Bose–Hubbard model on the breathing pyrochlore lattice at fixed chemical potential: moment bootstrap

Each site of the infinite breathing pyrochlore lattice (up and down tetrahedra share corners) holds any number of bosons, n = b†b. A site has 3 up bonds and 3 down bonds.
H = −Σ_up (b_i†b_j + h.c.) − ¼ Σ_down (b_i†b_j + h.c.) + 15 Σ n_i(n_i − 1) − Σ n_i.
Bound e, the lowest energy per site over all particle numbers.

Bounds and proved ranges are rounded outwards (lower ends down, upper ends up). Gaps come from the rounded bounds.

For a first lower bound, dropping (b_i − b_j)†(b_i − b_j) ≥ 0 from every bond leaves 15n(n − 1) − (19/4)n on each site. For n = 0, 1, 2, … this convex function starts 0, −19/4, 41/2, 303/4, so e ≥ −19/4.

Trial states give the upper bounds −1.664 from a mean-field product with ⟨n⟩ = 0.65 and |⟨b⟩| = 0.56; −1.796 from a product of clusters of 4 sites.

The bootstrap works with the moments of a large periodic lattice's ground state, which stays a ground state when averaged over the space group, complex conjugation and the global phase. Let 1 be a neighbour of site 0 across an up bond and 2 be a neighbour across a down bond, and average over the choices. Then
e = −⟨n⟩ + 15⟨b†²b²⟩ − 3⟨b₀†b₁⟩ − ¾⟨b₀†b₂⟩.
Minimizing this under constraints that the ground state obeys gives a lower bound. For any operators O, the matrix ⟨O†O′⟩ is positive (positivity), and ⟨[H, O]⟩ = 0 (stationarity). As no O can lower the energy, the matrix G(O, O′) = ½⟨O†[H, O′] + O′†[H, O]⟩ is positive too (stability). For example,
G(b, b) = ⟨n⟩ − 30⟨b†²b²⟩ + 3⟨b₀†b₁⟩ + ¾⟨b₀†b₂⟩
G(b†, b†) = −1 + 59⟨n⟩ + 30⟨b†²b²⟩ − 3⟨b₀†b₁⟩ − ¾⟨b₀†b₂⟩
G(n, n) = 3⟨b₀†b₁⟩ + ¾⟨b₀†b₂⟩
G(b², b²) = −28⟨b†²b²⟩ − 60⟨b†³b³⟩ + 6⟨b₀†²b₀b₁⟩ + (3/2)⟨b₀†²b₀b₂⟩
G(b†b², b†b²) = −29⟨b†²b²⟩ − 89⟨b†³b³⟩ − 30⟨b†⁴b⁴⟩ + 6⟨b₀†²b₀b₁⟩ + (3/2)⟨b₀†²b₀b₂⟩ + 3⟨b₀†³b₀²b₁⟩ + ¾⟨b₀†³b₀²b₂⟩
G(b†², b†²) = 56 + 472⟨n⟩ + 388⟨b†²b²⟩ + 60⟨b†³b³⟩ − 12⟨b₀†b₁⟩ − 3⟨b₀†b₂⟩ − 6⟨b₀†²b₀b₁⟩ − (3/2)⟨b₀†²b₀b₂⟩
G(b, b†b²) = −29⟨b†²b²⟩ − 30⟨b†³b³⟩ + 3⟨b₀†²b₀b₁⟩ + ¾⟨b₀†²b₀b₂⟩

The first rung is positivity for the operators 1, b₀², b₀³, and b, b† and n on site 0 and its 6 neighbours. Later rungs add stationarity and stability, which grow with the moments in use, and these groups of operators with their adjoints (not counting any that the first rung has):
hops (12 operators): b_i†b_j, n_j on bonds at site 0
far (36 operators): b within two steps
cubics (62 operators): b_i, n_i b_i, n_i b_j, b_i†b_j² on the hops' bonds
pairs (25 operators): b_i², b_i b_j there
quartics (37 operators): b_i†²b_i², b_i†²b_i b_j, n_i n_j there
integers: ⟨O†(n₀ − m)(n₀ − m − 1)O′⟩ is positive, for m = 0…3 and O of degree 2 or less
Each dual certificate is checked in interval arithmetic. Its residual is controlled by a priori bounds ⟨b†ᵏbᵏ⟩ ≤ 1.2, 0.19, 0.063, 0.021, … for k = 1, 2, …, which follow from G(bᵏ, bᵏ) ≥ 0.

Each row keeps the earlier constraints. Where there was a choice, the first column shows the gap that each candidate would leave, and the best was taken. Gaps to −1.796 are relative to the size of the best trial state's hopping energy, which is 1.33.
gap if added | added | moments | largest matrix | e ≥ | gap | seconds (other candidates excluded)
– | first rung | 11 | 8 | −4.751 | 222% | 0.03
– | stationarity and stability | 24 | 8 | −4.751 | 222% | 0.04
hops 64%, far 222%, cubics 12%, pairs 222%, quartics 222%, integers 219%* | cubics | 110 | 38 | −1.955 | 12% | 0.1
hops 12%, far 11%, pairs 11%, quartics 12%, integers 10% | integers | 202 | 38 | −1.935 | 10% | 0.3
hops 10%, far 8.9%, pairs 10%, quartics 9.8% | far | 361 | 56 | −1.915 | 8.9% | 0.5
hops 8.9%, pairs 8.9%, quartics 8.6% | quartics | 423 | 56 | −1.911 | 8.6% | 1
hops 6.4%, pairs 8.5% | hops | 1350 | 57 | −1.881 | 6.4% | 9
– | pairs | 1350 | 57 | −1.880 | 6.3% | 11
The last rung has 148 stationarity equations. Its gap is 38% without stability, 8.9% without quartics, 8.5% without hops, 7.7% without cubics, 6.9% without far, 6.8% without integers, 6.4% without stationarity and 6.4% without pairs. An asterisk means that the solver stalled short of the optimum, and the entry is the best that was certified with those constraints or some of them.

Some optimal moments of the first and last rungs follow. They are uncertified, and quantities at an optimum use their unrounded values. Extremizing a moment on the last rung, with the energy held below the best trial state's, proves a range for it. A dash marks a first-rung moment that isn't in e, or a range that wasn't calculated.
moment | first rung | last rung | proved range
⟨n⟩ | 1.00 | 0.67 | 0.57 to 0.80
⟨b†²b²⟩ | 0.0000 | 0.0146 | 0.0093 to 0.0187
⟨b₀†b₁⟩ | 1.000 | 0.397 | 0.346 to 0.410
⟨b₀†b₂⟩ | 1.000 | 0.313 | –
⟨n₀n₁⟩ | – | 0.400 | –
⟨b†³b³⟩ | – | 0.0001 | –
At the last optimum, G(b, b†b²)² ≤ G(b, b) G(b†b², b†b²) reads 0.187² ≤ 1.66 × 0.0490. The density is strictly between 0 and 1, which excludes a Mott insulator of integer filling. Maximizing e under the same constraints, with no trial state, gives e ≤ −1.231. In all, −1.880 ≤ e ≤ −1.796. Fitted to the last rung's moments, the operator A ≈ b₀ + 6.53n₀b₀ − 0.41 Σ_up b_j − 0.15 Σ_down b_j − 0.028n₀ Σ_up b_j + 0.056n₀ Σ_down b_j − 0.84 Σ_up n_j b_j + 0.15 Σ_down n_j b_j has ⟨A†A⟩ = 0.0012 before rounding, against 0.67 for its first term alone, so its square is a nearly tight constraint.

With stationarity, stability, cubics, integers and far added, at other chemical potentials:
coefficient of Σ n | e ≥ | trial state's e | ⟨n⟩
−17/2 | −8.772 | −8.744 | 0.989 to 1.004
−16 | −16.278 | −16.244 | 0.996 to 1.008